How heavy must a charge −1/4 be to bind to a one-electron ion of nuclear charge 0.6?

In atomic units and in the continuum, two distinguishable particles around a fixed centre 3 have H = p₁²/2 + p₂²/(2m) − 0.6/r₁₃ − 0.15/r₂₃ + 1/(4r₁₂). Bound m*, the infimum of the masses m for which H has a level below its continuum.

Final and intermediate bounds are rounded outwards (lower ones down, upper ones up), with their coefficients rounded in the safe direction. Gaps come from the printed bounds.

1. Projection. For m ≤ 12 the threshold is −0.18, and states with particle 1 outside e^(−0.6r) have at least −0.045 − 9m/800 ≥ −0.18. With P the projector on that orbital, 1/r₁₂ ≥ P/√(r² + 2.89²), where r = r₂₃, by Cauchy–Schwarz and ⟨r₁₃²⟩ = 25/3 ≤ 2.89². So nothing binds unless particle 2 binds in −W, with rW = (1/4)(0.6 − u/√(1 + u²)) and u = r/2.89. W is positive only for u < 3/4.

2. Hardy. Nothing binds if r²W ≤ 1/(8m). The slope of u²/√(1 + u²) is u(u² + 2)/(1 + u²)^(3/2), which rises until u = √2 and then stays above 1. The maximum of 0.6u − u²/√(1 + u²) lies at or below u = 0.34, since 0.34·2.1156/1.1156^(3/2) ≥ 0.6. There it equals u²/(1 + u²)^(3/2), which increases up to √2. So it's at most 0.34²/1.1156^(3/2) ≤ 0.0982, and m* ≥ 1/(8·(1/4)·2.89·0.0982) ≥ 1.761.

3. Bargmann. Binding needs 2m∫rW₊dr > 1. The integral is (1/4)·2.89·[0.6u − √(1 + u²)] between 0 and 3/4, or 0.1445, so m* ≥ 1/(2·0.1445) = 1000/289 ≥ 3.460.

4. Glaser, Grosse, Martin and Thirring. Binding needs 6m²∫r³W₊²dr ≥ 1. Here ∫u(0.6 − u/√(1 + u²))₊²du = 0.68·(3/4)² − 0.6·((3/4)·(5/4) − ln(2)) − ln(5/4) ≤ 0.0128, so m* ≥ 1/((1/4)·2.89·√(6·0.0128)) ≥ 4.994.

5. Binding at m = 9.6. The two atoms now lie at −0.18 and −0.108, and E is the bottom of H's spectrum. Any state's mean energy bounds E from above. Put r₁₂ = x + y, r₁₃ = x + z, r₂₃ = y + z, with volume r₁₂r₁₃r₂₃ dx dy dz. For the weight exp(−αx − βy − γz), let Π = αβγ. In units of 1/Π³, the overlap (the integral of 1) is 2(α + β + γ)(αβ + αγ + βγ) − 4Π, and the integral of 1/r₁₂ is 2α²β² + (α + β + γ)Π. By parts, ψ = e^(−F) has ⟨p²⟩ = ⟨∇²F⟩/2. Between two exponentials with exponents a, b and a′, b′ at a particle, its p² gives (a + b)(a′ + b′) − (ab′ + a′b)(1 − cos θ), with θ the angle there, and the integral of 1 − cos θ₁ is 4α²(β + γ). Take ψ = φ + χ/4, with φ = exp(r₁₂ − 4r₁₃ − 12r₂₃) and χ = exp(r₁₂ − 6r₁₃ − 6r₂₃).
φ² has (α, β, γ) = (6, 22, 32), Π = 4224 and overlap 2·60·1028 − 4·4224 = 106464. 1/r₁₂ gives 2·132² + 253440 = 288288, 1/r₁₃ gives 2·192² + 253440 = 327168 and 1/r₂₃ gives 2·704² + 253440 = 1244672.
Then p₁² gives −288288 + 4·327168 = 1020384 and p₂² gives −288288 + 12·1244672 = 14647776. The kinetic energy is (1/2)·1020384 + (5/96)·14647776 = 1273097 and the net attraction is −(1/4)·288288 + 0.6·327168 + 0.15·1244672 = 310929.6.
φχ has (α, β, γ) = (8, 16, 28), Π = 3584 and overlap 2·52·800 − 4·3584 = 68864. 1/r₁₂ gives 2·128² + 186368 = 219136, 1/r₁₃ gives 2·224² + 186368 = 286720 and 1/r₂₃ gives 2·448² + 186368 = 587776. The three 1 − cos θ give 11264, 36864 and 75264.
Then p₁² gives 15·68864 + 10·11264 = 1145600 and p₂² gives 55·68864 + 18·36864 = 4451072. The kinetic energy is (1/2)·1145600 + (5/96)·4451072 = 2413880/3 and the net attraction is −(1/4)·219136 + 0.6·286720 + 0.15·587776 = 205414.4.
χ² has (α, β, γ) = (10, 10, 24), Π = 2400 and overlap 2·44·580 − 4·2400 = 41440. 1/r₁₂ gives 2·100² + 105600 = 125600, 1/r₁₃ gives 2·240² + 105600 = 220800 and 1/r₂₃ gives 2·240² + 105600 = 220800.
Then p₁² gives −125600 + 6·220800 = 1199200 and p₂² gives −125600 + 6·220800 = 1199200. The kinetic energy is (1/2)·1199200 + (5/96)·1199200 = 1986175/3 and the net attraction is −(1/4)·125600 + 0.6·220800 + 0.15·220800 = 134200.
Relative to φ², the other two have the weights (1/2)·(33/28)³ ≈ 0.8185359 and (1/16)·(44/25)³ = 0.340736. The sums are about 176951.8 for the norm, 2157300 for the kinetic energy and 524795.4 for the attraction.
Multiplying the exponents by λ gives ⟨H⟩ ≤ 12.1915λ² − 2.96575λ. At λ ≈ 0.1216, E ≤ −2.96575²/(4·12.1915) ≤ −0.18036. That is below −0.18.

Result: 4.994 ≤ m* ≤ 9.6. Relative to the mass at which the two atoms are degenerate, 16, the gaps are 49.0% (Hardy), 38.4% (Bargmann) and 28.8% (squared potential).

Second case. Two distinguishable particles around a fixed centre 3 have H = p₁²/2 + p₂²/(2m) − 0.6/r₁₃ − 1/(5r₂₃) + 1/(3r₁₂).

1. Projection. For m ≤ 27/4 the threshold is −0.18, and states with particle 1 outside e^(−0.6r) have at least −0.045 − m/50 ≥ −0.18. With P the projector on that orbital, 1/r₁₂ ≥ P/√(r² + 2.89²), where r = r₂₃, by Cauchy–Schwarz and ⟨r₁₃²⟩ = 25/3 ≤ 2.89². So nothing binds unless particle 2 binds in −W, with rW = (1/3)(0.6 − u/√(1 + u²)) and u = r/2.89. W is positive only for u < 3/4.

2. Hardy. Nothing binds if r²W ≤ 1/(8m). The maximum of 0.6u − u²/√(1 + u²) lies at or below u = 0.34, since 0.34·2.1156/1.1156^(3/2) ≥ 0.6. There it equals u²/(1 + u²)^(3/2), which increases up to √2. So it's at most 0.34²/1.1156^(3/2) ≤ 0.0982, and m* ≥ 1/(8·(1/3)·2.89·0.0982) ≥ 1.321.

3. Bargmann. Binding needs 2m∫rW₊dr > 1. The integral is (1/3)·2.89·[0.6u − √(1 + u²)] between 0 and 3/4, or 289/1500, so m* ≥ 1/(2·(289/1500)) = 750/289 ≥ 2.595.

4. Glaser, Grosse, Martin and Thirring. Binding needs 6m²∫r³W₊²dr ≥ 1. Here ∫u(0.6 − u/√(1 + u²))₊²du = 0.68·(3/4)² − 0.6·((3/4)·(5/4) − ln(2)) − ln(5/4) ≤ 0.0128, so m* ≥ 1/((1/3)·2.89·√(6·0.0128)) ≥ 3.745.

5. Binding at m = 6.8. The two atoms now lie at −0.18 and −0.136, and E is the bottom of H's spectrum. Take ψ = φ + χ/4, with φ = exp(r₁₂ − 3r₁₃ − 9r₂₃) and χ = exp(r₁₂ − 5r₁₃ − 5r₂₃).
φ² has (α, β, γ) = (4, 16, 24), Π = 1536 and overlap 2·44·544 − 4·1536 = 41728. 1/r₁₂ gives 2·64² + 67584 = 75776, 1/r₁₃ gives 2·96² + 67584 = 86016 and 1/r₂₃ gives 2·384² + 67584 = 362496.
Then p₁² gives −75776 + 3·86016 = 182272 and p₂² gives −75776 + 9·362496 = 3186688. The kinetic energy is (1/2)·182272 + (5/68)·3186688 = 5532672/17 and the net attraction is −(1/3)·75776 + 0.6·86016 + 0.2·362496 = 1482752/15.
φχ has (α, β, γ) = (6, 12, 22), Π = 1584 and overlap 2·40·468 − 4·1584 = 31104. 1/r₁₂ gives 2·72² + 63360 = 73728, 1/r₁₃ gives 2·132² + 63360 = 98208 and 1/r₂₃ gives 2·264² + 63360 = 202752. The three 1 − cos θ give 4896, 16128 and 34848.
Then p₁² gives 8·31104 + 8·4896 = 288000 and p₂² gives 32·31104 + 14·16128 = 1221120. The kinetic energy is (1/2)·288000 + (5/68)·1221120 = 3974400/17 and the net attraction is −(1/3)·73728 + 0.6·98208 + 0.2·202752 = 74899.2.
χ² has (α, β, γ) = (8, 8, 20), Π = 1280 and overlap 2·36·384 − 4·1280 = 22528. 1/r₁₂ gives 2·64² + 46080 = 54272, 1/r₁₃ gives 2·160² + 46080 = 97280 and 1/r₂₃ gives 2·160² + 46080 = 97280.
Then p₁² gives −54272 + 5·97280 = 432128 and p₂² gives −54272 + 5·97280 = 432128. The kinetic energy is (1/2)·432128 + (5/68)·432128 = 4213248/17 and the net attraction is −(1/3)·54272 + 0.6·97280 + 0.2·97280 = 179200/3.
Relative to φ², the other two have the weights (1/2)·(32/33)³ ≈ 0.45590895 and (1/16)·(6/5)³ = 0.108. The sums are about 58341.62 for the norm, 458804.0 for the kinetic energy and 139448.5 for the attraction.
Multiplying the exponents by λ gives ⟨H⟩ ≤ 7.86410λ² − 2.39020λ. At λ ≈ 0.1520, E ≤ −2.39020²/(4·7.86410) ≤ −0.18161. That is below −0.18.

Result: 3.745 ≤ m* ≤ 6.8. Relative to the mass at which the two atoms are degenerate, 9, the gaps are 60.9% (Hardy), 46.7% (Bargmann) and 33.9% (squared potential).